A two-dimensional donor in a disc with a magnetic field and a flux line: local-energy bounds

In effective atomic units, H = ½(−i∇ + A)² − 1/r acts in the 2D continuum region r < 8, with ψ = 0 at r = 8. The vector potential A_φ = 0.05r + 0.25/r describes a uniform field B = 0.1 and a line of 0.25 flux quanta at the centre. States go as e^(imφ). The wave function is regular at r = 0. Bound E, the lowest level with m = −2, from both sides. Levels are counted within that sector.

Bounds, including intermediate ones, are rounded outwards (lower ones down, upper ones up). Gaps and shortfalls come from the printed numbers.

Here ½(m/r + A_φ)² = (49/32)/r² − 0.0875 + 0.00125r², so the kinetic energy has angular momentum 7/4. The terms −0.0875 + 0.00125r² are at least −0.0875. Removing the wall at r = 8 lowers every level, to the Coulomb level n = 7/4 + 1/2 = 9/4, so E ≥ −1²/(2·2.25²) − 0.0875 ≥ −0.1863. A share 0.74 of the kinetic energy holds −1/r above its level n = 9/4, −(8/81)/0.74. The other 0.26 sees the empty cavity, whose lowest level exceeds 0.1812, so E ≥ 0.26·0.1812 − (8/81)/0.74 − 0.0875 ≥ −0.1739. The tangent 1/r ≤ (45/32)/r² + 8/45 turns the empty cavity's Bessel order 7/4 into 1/2. That function's first positive zero exceeds 3.141, so E ≥ 3.141²/128 − 8/45 − 0.0875 ≥ −0.1883.

Put r = 8x and write the radial function as r^(7/4) f(x). On 0 < x < 1,
  Hf = [−50x f″ − 225f′ − (800 + 560x − 512x³)f]/(6400x).
The boundary condition is f(1) = 0. If f > 0 inside, E lies between the extremes of the local energy e = Hf/f (Barta). For e to stay finite, f needs f′(0) = −(32/9)f(0) (the cusp) and f″(1) = −(9/2)f′(1).

For f = a₀ + a₁x + a₂x² + a₃x³ that means 32a₀ + 9a₁ = 0, a₀ + a₁ + a₂ + a₃ = 0 and 9a₁ + 22a₂ + 39a₃ = 0, so f = 153 − 544x + 609x² − 218x³ = (1 − x)(153 − 391x + 218x²). It has a zero between 0 and 3/4, since f(3/4) = −141/32, and gives no bound.

Degree 4 allows:
  f = (1 − x)(90 − 230x + 211x² − 67x³) = 90 − 320x + 441x² − 278x³ + 67x⁴,
  f′ = −320 + 882x − 834x² + 268x³,
  f″ = 882 − 1668x + 804x²,
  6400x·Hf = −36950x + 97450x² − 78980x³ − 61760x⁴ + 188272x⁵ − 142336x⁶ + 34304x⁷,
  e = (−18475 + 30250x − 9240x² − 40120x³ + 54016x⁴ − 17152x⁵)/(288000 − 736000x + 675200x² − 214400x³).
Expand both polynomials in x^j(1 − x)^(5 − j):
j | numerator | denominator | ratio
0 | −18475 | 288000 | −0.064
1 | −62125 | 704000 | −0.088
2 | −72990 | 611200 | −0.119
3 | −71090 | 275200 | −0.258
4 | −25319 | 92800 | −0.273
5 | −721 | 12800 | −0.056
The denominators are positive, so f has no other zero and e is a weighted mean of the ratios. Rows 4 and 5 prove −0.273 ≤ E ≤ −0.056. Subdivision sharpens that to −0.197 ≤ E ≤ −0.056, with e least near x = 0.79.

Degree 5 does better:
  f = (1 − x)(54 − 138x + 157x² − 91x³ + 22x⁴) = 54 − 192x + 295x² − 248x³ + 113x⁴ − 22x⁵,
  f′ = −192 + 590x − 744x² + 452x³ − 110x⁴,
  f″ = 590 − 1488x + 1356x² − 440x³,
  6400x·Hf = −38890x + 113320x² − 108652x³ − 3074x⁴ + 105360x⁵ − 114656x⁶ + 57856x⁷ − 11264x⁸,
  e = (−19445 + 37215x − 17111x² − 18648x³ + 34032x⁴ − 23296x⁵ + 5632x⁶)/(172800 − 441600x + 502400x² − 291200x³ + 70400x⁴).
Expand both polynomials in x^j(1 − x)^(6 − j):
j | numerator | denominator | ratio
0 | −19445 | 172800 | −0.1125
1 | −79455 | 595200 | −0.1335
2 | −122711 | 886400 | −0.1384
3 | −103842 | 758400 | −0.1369
4 | −44103 | 387200 | −0.1139
5 | −10215 | 105600 | −0.0967
6 | −1621 | 12800 | −0.1266
Rows 2 and 5, rounded outwards, prove −0.1385 ≤ E ≤ −0.0967. Subdivision sharpens that to −0.1314 ≤ E ≤ −0.1125, with e least near x = 0.43.

The next level in the sector is Δ ≈ 0.284 higher. Polynomials fitted to flatten e about a numerical solution's energy, checked exactly, give:
degree | lower | upper | gap/Δ | seconds
5 | −0.137 | −0.113 | 0.085 | 0.007
7 | −0.12768 | −0.12673 | 0.0033 | 0.01
9 | −0.127219 | −0.127202 | 6.0e-5 | 0.02
11 | −0.12721089 | −0.12721059 | 1.1e-6 | 0.02
14 | −0.12721073739 | −0.12721073699 | 1.4e-9 | 0.03

At E ≈ −0.1272 the eigenfunction's series begins 1 − 3.56x + 5.63x² − 5.55x³ + 4.26x⁴ − 3.12x⁵, and f/54 begins 1 − 3.56x + 5.46x² − 4.59x³ + 2.09x⁴ − 0.407x⁵. The printed f of degree 5 has ⟨r⟩ ≈ 4.060, against 4.027 for the eigenfunction (both uncertified). Its bounds are 0.067 Δ apart, while its mean energy is only 2.1e-4 Δ above E (from unrounded values). The comparison bounds fall short of the best upper bound by 0.21 Δ (free atom), 0.16 Δ (shared kinetic energy) and 0.22 Δ (inverse-square tangent).

The sector's lowest level of H + g/r is concave in g, with slope ⟨1/r⟩. Local-energy bounds put it above −0.09927 at g = 0.1, above −0.15601 at g = −0.1 and below −0.12721 at g = 0. The two chords give 0.2794 ≤ ⟨1/r⟩ ≤ 0.2880.